Deep tunnelling of CD₃ in 2-methoxypyrazine

The CD₃ group of 2-methoxypyrazine (SMILES COc1cnccn1), with the dihedral N–C–O–C near 0°, turns about its C–O bond. In cm⁻¹, on 2π-periodic functions,

H = −2.72 d²/dφ² + V, V = 738(1 − cos 3φ)/2 + 11(1 − cos 6φ)/2.

V was fitted to MP2/def2-TZVP energies along a relaxed scan, and F = 2.72 comes from the reduced moment of inertia; the rounded numbers define H.

The ground state, of energy E₀, has period 2π/3. The lowest level whose state gains a phase exp(2πi/3) over that angle lies higher by δ. Bound δ without subtracting two energies. All claims are about this model, not about experiment.

Bounds on E₀, δ and the integrals M and R are rounded outwards (lower ones down, upper ones up), but the tabulated q± and ψ± to the nearest. Ratios, percentages and bounds on δ come from the printed numbers.

Put θ = 3φ, let ψ be the ground state, and write M = ∫ψ² dθ and R = ∫ψ⁻² dθ over one period. Write the other state as fψ, with f(θ + 2π) = exp(2πi/3)f(θ). Then δ = min 24.48∫ψ²|f′|²/∫ψ²|f|². Over any period f changes by √3|f|, so by Cauchy–Schwarz 3|f|² ≤ R∫ψ²|f′|², and δ ≥ 73.44/(MR). Since 4·11 < 738, V rises all the way from θ = 0 to π, and ψ falls. Now try f = 1 + (exp(2πi/3) − 1)t, with t(θ) = R⁻¹∫₀^θ ψ⁻². It has |f|² = 1 − 3t(1 − t), and ψ²t ≤ θ/R up to π, so ∫ψ²|f|² ≥ M − 3π²/R and δ ≤ 73.44/(MR − 3π²).

A rough E₀ is enough. With c = cos θ, exp(2.7c) has local energy 201.5408 − 302.904c + 167.4592c² ≥ 64.5, which is Barta's lower bound. The state cos^10(θ/2) has ⟨c⟩ = 10/11 and energy 24.48·10²/76 + 738/22 + 11·21/(11·12) ≈ 32.21 + 33.55 + 1.75. So 64.5 ≤ E₀ ≤ 67.6.

Start at the barrier top with ψ = 1, ψ′ = 0, and follow ψ″ = qψ, q = (V − E₀)/24.48, into the well. By Sturm's comparison a larger q makes ψ larger. On 8 steps of 22.5°, use q₊ = (max V − 64.5)/24.48 or q₋ = (min V − 67.6)/24.48, with values of ψ± at each step's end:

θ | V | q₋ | q₊ | ψ₋ | ψ₊
180° to 157.5° | 738.0 to 711.5 | 26.30 | 27.51 | 3.81 | 3.99
157.5° to 135° | 711.5 to 635.4 | 23.20 | 26.43 | 25.6 | 29.8
135° to 112.5° | 635.4 to 519.6 | 18.46 | 23.32 | 147 | 205
112.5° to 90° | 519.6 to 380.0 | 12.76 | 18.59 | 654 | 1180
90° to 67.5° | 380.0 to 237.2 | 6.927 | 12.89 | 2140 | 5300
67.5° to 45° | 237.2 to 113.6 | 1.878 | 7.054 | 4870 | 17500
45° to 22.5° | 113.6 to 29.7 | −1.548 | 2.005 | 7460 | 40100
22.5° to 0° | 29.7 to 0.0 | −2.761 | −1.422 | held | 62400

The first entries are cosh(5.129π/8) and cosh(5.245π/8). ψ₋ is held constant from the step on which it would turn down, since the true ψ keeps rising. Integrating exactly, M ≤ 2∫ψ₊² ≤ 2.94×10⁹ and R ≤ 2∫ψ₋⁻² ≤ 0.3905, which already proves δ ≥ 6.39×10⁻⁸ cm⁻¹. The table refines the steps, and its starred rows use 67.364 ≤ E₀ ≤ 67.365, from 13 plane waves and a Schur complement.

steps | M | R | δ | upper/lower | time
8 | [8.64×10⁷, 2.94×10⁹] | [0.3814, 0.3905] | [6.39×10⁻⁸, 2.23×10⁻⁶] | 35 | 1 ms
20 | [2.64×10⁸, 1.14×10⁹] | [0.3817, 0.3845] | [1.67×10⁻⁷, 7.29×10⁻⁷] | 4.4 | 2 ms
100 | [4.61×10⁸, 6.71×10⁸] | [0.3820, 0.3833] | [2.85×10⁻⁷, 4.18×10⁻⁷] | 1.47 | 8 ms
500 | [5.14×10⁸, 6.02×10⁸] | [0.38217, 0.38314] | [3.18×10⁻⁷, 3.74×10⁻⁷] | 1.18 | 30 ms
2500 | [5.25×10⁸, 5.89×10⁸] | [0.38220, 0.38311] | [3.25×10⁻⁷, 3.67×10⁻⁷] | 1.13 | 200 ms
2500* | [5.299×10⁸, 5.358×10⁸] | [0.383026, 0.383039] | [3.578×10⁻⁷, 3.619×10⁻⁷] | 1.011 | 200 ms
20000* | [5.3242×10⁸, 5.3317×10⁸] | [0.3830313, 0.3830332] | [3.5960×10⁻⁷, 3.6012×10⁻⁷] | 1.0014 | 1.2 s

At 2500 steps the rough E₀ accounts for 91% of ln(upper/lower). In the end E₀ is known to 0.001 cm⁻¹ and δ to 5.2×10⁻¹⁰, or 0.14% of itself; subtraction would need both levels to 12 digits (uncertified, it gives 3.5986×10⁻⁷). Half a tunnelling period of the CD₃ group in 2-methoxypyrazine is about 4.6×10⁻⁵ s. Mathieu's deep-well formula 146.88·√(2/π)·s^(3/4)·exp(−4√s), with s = 738/24.48 ≈ 30.1471 and the term 11(1 − cos 6φ)/2 ignored, gives 4.37×10⁻⁷, or 1.22 times the lower bound.

Gaps and ratios use the printed bounds unless stated. Intermediate decimals and uncertified values are each rounded from full precision. The final bounds are the row with 20000 steps, and the worked staircase is the first row.